LiHe⁴⁺ at a bond length of 2, 3dσ state: a lower bound for an excited state, by cutting at its nodes

An electron moves around two fixed nuclei on the z axis: A, of charge 3, at z = −1, and B, of charge 2, at z = 1. Its distances are a from A and b from B. In atomic units, without the constant Coulomb energy between A and B,
  H = −∇²/2 + V, with V = −3/a − 2/b.
Use the prolate spheroidal coordinates λ = (a + b)/2 and μ = (a − b)/2, and let p = λ² − μ², so that λ ≥ 1, −1 ≤ μ ≤ 1 and V = μ/p − 5λ/p. The eigenfunctions with angular momentum 0 about the axis can be taken to be a function of λ times a function of μ. E is the energy of the one with no nodes in λ and two nodes in μ, named here by its united-atom limit. Numerically, E ≈ −1.90898 (computed). The task is to prove E ≥ −1.91 without a basis set.

On functions of λ and μ, 2p(H + 1.91) acts as the sum of
  L = −(λ² − 1)∂²/∂λ² − 2λ∂/∂λ + 3.82λ² − 10λ and
  M = −(1 − μ²)∂²/∂μ² + 2μ∂/∂μ + 2μ − 3.82μ².
Let F be L's eigenvalue with no nodes, and G be M's with two nodes. If −1.91 is replaced by a higher energy, F + G falls, because p > 0, and it vanishes at E. So the claim is that F + G ≥ 0. Numerically F ≈ −4.17717 and G ≈ 4.18046, so the two lower bounds can afford to lose 0.00329 between them.

To bound an eigenvalue with n nodes, cut the range at any n points. Vanishing there is n conditions, so by the min–max principle the eigenvalue is at least the lowest of the pieces' own lowest eigenvalues, for functions that vanish at the cuts. Nothing is lost if the cuts are at the true nodes. By Barta's inequality, a piece's lowest eigenvalue is at least the infimum of w = Lφ/φ, or Mφ/φ, for any smooth φ that is positive inside it. Take φ to be exp(−S) times a factor that vanishes at the cuts, with separate coefficients in S on each piece. Each round works on one variable, and first tries moving its cuts, if any are free to move. If there are none, or that wins back too little of the loss, it adds a term instead. The terms to try are drawn at random from a short list, with some constants sized from the computed mean of λ. They are judged by the total over the pieces, since moving the cuts can share out a gain. Optimized values are only computed. The losses come from the printed numbers, as does the final percentage, which is rounded up.

λ needs no cut.
On λ ≥ 1, with φ = exp(−αλ),
  w = −α²(λ² − 1) + (2α − 10)λ + 3.82λ².
The best choice is α ≈ 1.14, for which inf w ≈ −4.61.

First cut μ at the nodes of the united atom's spherical harmonic, μ = −0.58 and 0.58. With only μ in S, some piece has no bound (computed), so include μ² too.
On −1 ≤ μ ≤ −0.58, with φ = (−0.58 − μ) exp(−αμ − βμ²),
  w = 2β(1 − μ²) + (2 − 2α)μ − (4β + 3.82)μ² − 2α(1 − μ²)/(−0.58 − μ) − 2μ/(−0.58 − μ) − 4βμ(1 − μ²)/(−0.58 − μ) − (1 − μ²)(α + 2βμ)².
The best choice is α ≈ 0.604 and β ≈ −0.232, for which inf w ≈ 1.1.
On −0.58 ≤ μ ≤ 0.58, with φ = (0.58 + μ)(0.58 − μ) exp(−αμ − βμ²),
  w = 2β(1 − μ²) + (2 − 2α)μ − (4β + 3.82)μ² − (6μ² − 2)/((0.58 + μ)(0.58 − μ)) − 4αμ(1 − μ²)/((0.58 + μ)(0.58 − μ)) − 8βμ²(1 − μ²)/((0.58 + μ)(0.58 − μ)) − (1 − μ²)(α + 2βμ)².
The best choice is α ≈ 0.130 and β ≈ −0.131, for which inf w ≈ 5.6.
On 0.58 ≤ μ ≤ 1, with φ = (μ − 0.58) exp(−αμ − βμ²),
  w = 2β(1 − μ²) + (2 − 2α)μ − (4β + 3.82)μ² + 2α(1 − μ²)/(μ − 0.58) + 2μ/(μ − 0.58) + 4βμ(1 − μ²)/(μ − 0.58) − (1 − μ²)(α + 2βμ)².
The best choice is α ≈ −0.776 and β ≈ −0.050, for which inf w ≈ 4.7.

Round 1. The bounds lose 0.43 on F and 3.1 on G, so work on G. The lowest piece is −1 ≤ μ ≤ −0.58. A piece's level rises as it shrinks, so adjust the cuts numerically, towards equal bounds. Rounded, the new cuts are at μ = −0.7175 and 0.5421, and inf w on the pieces is 4.1626, 4.1612 and 4.1617.

Round 2. The bounds lose 0.43 on F and 0.019 on G, so work on F. The best S is about 1.14λ, for which w is −4.14, −4.57, −4.06, 6.17 and 65.35 at λ = 1.1, 1.4, 2, 3.6 and 6.8. Try another term in S:
  term | inf w
  1/λ | −4.298
  λ³ | not tried, as it would send w to −∞ for large λ
  ln(λ) | −4.226
Keep ln(λ), so that S = αλ + β ln(λ).

Round 3. The bounds lose 0.049 on F and 0.019 on G, so work on F. The best S is about 1.6872λ − 0.71 ln(λ), for which w is −4.191, −4.198, −4.183, −1.661 and 17.521 at λ = 1.1, 1.4, 2, 3.6 and 6.8. Try another term in S:
  term | inf w
  ln(1 + λ) | −4.18313
  λ³ | not tried, as it would send w to −∞ for large λ
  ln(2 + λ) | −4.19429
  1/(2 + λ) | −4.17832
Keep 1/(2 + λ), so that S = αλ + β ln(λ) + γ/(2 + λ).

Round 4. The bounds lose 0.0012 on F and 0.019 on G, so work on G. An attempt to move the cuts gains little. The piece whose bound is furthest below its own computed level is −0.7175 ≤ μ ≤ 0.5421, where the best S is about 0.3276μ − 0.278μ², for which w is 6.429, 4.183, 4.171, 4.204 and 4.208 at μ = −0.7, −0.4, −0.1, 0.2 and 0.4. Try another term in S:
  term | inf w on each piece
  μ⁴ | 4.1658, 4.1622, 4.1684
  μ³ | 4.1659, 4.1887, 4.1688
  ln(2 − μ) | 4.1660, 4.1850, 4.1680
  1/(2 + μ) | 4.1656, 4.1887, 4.1692
  μ⁶ | 4.1656, 4.1639, 4.1678
Keep 1/(2 + μ), which has the highest total, so that S = αμ + βμ² + γ/(2 + μ).

Round 5. The bounds lose 0.0012 on F and 0.015 on G, so work on G. The lowest piece is −1 ≤ μ ≤ −0.7175. A piece's level rises as it shrinks, so adjust the cuts numerically, towards equal bounds. Rounded, the new cuts are at μ = −0.71786 and 0.54277, and inf w on the pieces is 4.17796, 4.17779 and 4.17783.

Round 6. The bounds lose 0.0012 on F and 0.0027 on G, so work on G. An attempt to move the cuts gains little. The piece whose bound is furthest below its own computed level is −0.71786 ≤ μ ≤ 0.54277, where the best S is about 0.377755μ − 0.298612μ² + 0.195/(2 + μ), for which w is 4.2255, 4.1855, 4.1787, 4.1826 and 4.1784 at μ = −0.7, −0.4, −0.1, 0.2 and 0.4. Try another term in S:
  term | inf w on each piece
  μ³ | 4.17845, 4.18091, 4.17824
  μ⁴ | 4.17842, 4.17937, 4.17823
  ln(2 + μ) | 4.17842, 4.18154, 4.17826
Keep ln(2 + μ), which has the highest total, so that S = αμ + βμ² + γ/(2 + μ) + δ ln(2 + μ).

Round 7. The bounds lose 0.0012 on F and 0.0022 on G, so work on G. The lowest piece is 0.54277 ≤ μ ≤ 1. A piece's level rises as it shrinks, so adjust the cuts numerically, towards equal bounds. Rounded, the new cuts are at μ = −0.7179 and 0.5429, and inf w on the pieces is 4.17979, 4.17999 and 4.17994.

The bounds are now about −4.17832 and 4.17979, whose sum is safely positive. So it is enough to prove F ≥ −4.179 and G ≥ 4.179. On each piece, try subsets of the terms, and keep the fewest that leave room for rounding. Round their coefficients one at a time, optimizing the rest again. With these rounded coefficients, each piece's inequality is one for a polynomial on an interval, and is proved by Bernstein subdivision:
  λ ≥ 1: φ = exp(−S) with S = 1.8087λ − 0.152 ln(λ) + 5.9/(2 + λ) gives w ≥ −4.179
  −1 ≤ μ ≤ −0.7179: φ = (−0.7179 − μ) exp(−S) with S = 1.469μ + 0.157μ² + 0.3 ln(2 + μ) gives w ≥ 4.179
  −0.7179 ≤ μ ≤ 0.5429: φ = (0.5429 − μ)(0.7179 + μ) exp(−S) with S = 0.6633μ − 0.342μ² − 0.26/(2 + μ) − 0.8 ln(2 + μ) gives w ≥ 4.179
  0.5429 ≤ μ ≤ 1: φ = (μ − 0.5429) exp(−S) with S = −3.359μ + 17.58/(2 + μ) + 13.5 ln(2 + μ) gives w ≥ 4.179
Hence F + G ≥ 0, and E ≥ −1.91, which is within 0.054% of the computed E.